Sharing the field among bonds: the XYZ model in a field on an infinite decorated chain of three sites per cell

Each site has a spin ½ with Pauli matrices X, Y, Z, and a string is a product of these. H is the sum of h over all shifts of the site numbers by multiples of 3. Enclose the ground-state energy per cell, e₀, for
  (a) h = −5X₁X₂ − 2X₁X₃ − 2Y₁Y₃ − 3X₁X₄ + Z₁Z₄ − 2X₃X₄ + Y₃Y₄ − Z₃Z₄ − Z₁ − 3Z₂ − 8Z₃
  (b) h = −4X₁X₂ + Y₁Y₂ + 2Z₁Z₂ − 4X₁X₃ + Y₁Y₃ + 2Z₁Z₃ − 4X₁X₄ − 2Y₁Y₄ − 4X₃X₄ + Y₃Y₄ − 8Z₁ − 8Z₂ − Z₃
  (c) h = −3X₁X₂ − Y₁Y₂ − 3X₁X₃ − Y₁Y₃ − 3X₁X₄ − 2X₃X₄ − Y₃Y₄ − 2Z₁ − 2Z₂ − 3Z₃

Bounds are rounded outwards (lower ones down, upper ones up). Percentages come from the rounded numbers as printed.

(a) Giving each term its own lowest eigenvalue, e₀ ≥ −29. On one bond, ZZ = q = ±1 is conserved, so YY = −qXX and the second Z is q times the first. That leaves two anticommuting strings, so xXX + yYY + zZZ with fields −b and −b′ has the lowest level qz − √((x − qy)² + (b + qb′)²), listed below for q = 1 and then −1. Each site's field may be divided among its bonds so as to raise the total. Split h, up to shifts, into the left sides of
  −5X₁X₂ − 3Z₂ ≥ min(−√(5² + 3²), −√(5² + 3²)) = −√34
  −2X₁X₃ − 2Y₁Y₃ − Z₁ − 4Z₃ ≥ min(−√(0² + 5²), −√(4² + 3²)) = −5
  −3X₁X₄ + Z₁Z₄ − (1/2)Z₁ − Z₄ ≥ min(1 − √(3² + (3/2)²), −1 − √(3² + (1/2)²)) = −1 − √37/2
  −2X₃X₄ + Y₃Y₄ − Z₃Z₄ − 4Z₃ + (3/2)Z₄ ≥ min(−1 − √(3² + (5/2)²), 1 − √(1² + (11/2)²)) = −1 − √61/2
So e₀ ≥ −7 − √34 − √37/2 − √61/2 ≥ −19.7775.

For an upper bound, take these blocks side by side (unnormalized, with Z = 1 on ↑), repeated every three sites:
  6|↑↑⟩ + 3|↑↓⟩ + 5|↓↑⟩ + 3|↓↓⟩ on sites 1 and 2, with ⟨X₁⟩ = 78/79, ⟨Y₁⟩ = 0, ⟨Z₁⟩ = 11/79, ⟨Z₂⟩ = 43/79, ⟨X₁X₂⟩ = 66/79
  4|↑⟩ + |↓⟩ on site 3, with ⟨X₃⟩ = 8/17, ⟨Y₃⟩ = 0, ⟨Z₃⟩ = 15/17
A term's mean is the product of its parts' means in the blocks. This gives ⟨h⟩ = −5·(66/79) − 2·(78/79)·(8/17) − 3·(78/79)·(78/79) + (11/79)·(11/79) − 2·(8/17)·(78/79) − (15/17)·(11/79) − 11/79 − 3·(43/79) − 8·(15/17) ≤ −17.8947.

Hence −19.7775 ≤ e₀ ≤ −17.8947, a gap of 11% of the trial energy's depth below the spectrum's mean (at 0). A ring of 12 sites gives −18.089 (uncertified).

(b) Term by term, e₀ ≥ −42. Split h, up to shifts, into the left sides of
  −4X₁X₂ + Y₁Y₂ + 2Z₁Z₂ − (3/2)Z₁ − 8Z₂ ≥ min(2 − √(5² + (19/2)²), −2 − √(3² + (13/2)²)) = −2 − √205/2
  −4X₁X₃ + Y₁Y₃ + 2Z₁Z₃ − Z₁ − Z₃ ≥ min(2 − √(5² + 2²), −2 − √(3² + 0²)) = −5
  −4X₁X₄ − 2Y₁Y₄ − 3Z₁ − (5/2)Z₄ ≥ min(−√(2² + (11/2)²), −√(6² + (1/2)²)) = −√145/2
  −4X₃X₄ + Y₃Y₄ ≥ min(−√(5² + 0²), −√(3² + 0²)) = −5
So e₀ ≥ −12 − √145/2 − √205/2 ≥ −25.1798.

For an upper bound, take these blocks side by side, repeated every three sites:
  6|↑↑⟩ − |↑↓⟩ − 4|↓↑⟩ + |↓↓⟩ on sites 1 and 2, with ⟨X₁⟩ = −25/27, ⟨Y₁⟩ = 0, ⟨Z₁⟩ = ⟨X₁X₂⟩ = ⟨Z₁Z₂⟩ = 10/27, ⟨Z₂⟩ = 25/27, ⟨Y₁Y₂⟩ = −2/27
  |↑⟩ − |↓⟩ on site 3, with ⟨X₃⟩ = −1, ⟨Y₃⟩ = ⟨Z₃⟩ = 0
This gives ⟨h⟩ = −4·(10/27) − 2/27 + 2·(10/27) − 4·(−25/27)·(−1) − 4·(−25/27)·(−25/27) − 4·(−1)·(−25/27) − 8·(10/27) − 8·(25/27) ≤ −22.0219.

Hence −25.1798 ≤ e₀ ≤ −22.0219, a gap of 14% of the trial energy's depth below the spectrum's mean (at 0). A ring of 12 sites gives −22.149.

(c) Term by term, e₀ ≥ −21. Split h, up to shifts, into the left sides of
  −3X₁X₂ − Y₁Y₂ − Z₁ − 2Z₂ ≥ min(−√(2² + 3²), −√(4² + 1²)) = −√17
  −3X₁X₃ − Y₁Y₃ − (1/2)Z₁ − (3/2)Z₃ ≥ min(−√(2² + 2²), −√(4² + 1²)) = −√17
  −3X₁X₄ + (1/2)Z₁ ≥ min(−√(3² + (1/2)²), −√(3² + (1/2)²)) = −√37/2
  −2X₃X₄ − Y₃Y₄ − (3/2)Z₃ − Z₄ ≥ min(−√(1² + (5/2)²), −√(3² + (1/2)²)) = −√37/2
So e₀ ≥ −2√17 − √37 ≥ −14.3290.

For an upper bound, take these blocks side by side, repeated every three sites:
  7|↑↑⟩ + 4|↑↓⟩ + 6|↓↑⟩ + 3|↓↓⟩ on sites 1 and 2, with ⟨X₁⟩ = 54/55, ⟨Y₁⟩ = 0, ⟨Z₁⟩ = 2/11, ⟨Z₂⟩ = 6/11, ⟨X₁X₂⟩ = 9/11, ⟨Y₁Y₂⟩ = 3/55
  2|↑⟩ + |↓⟩ on site 3, with ⟨X₃⟩ = 4/5, ⟨Y₃⟩ = 0, ⟨Z₃⟩ = 3/5
This gives ⟨h⟩ = −3·(9/11) − 3/55 − 3·(54/55)·(4/5) − 3·(54/55)·(54/55) − 2·(4/5)·(54/55) − 2·(2/11) − 2·(6/11) − 3·(3/5) ≤ −12.5828.

Hence −14.3290 ≤ e₀ ≤ −12.5828, a gap of 14% of the trial energy's depth below the spectrum's mean (at 0). A ring of 12 sites gives −12.668.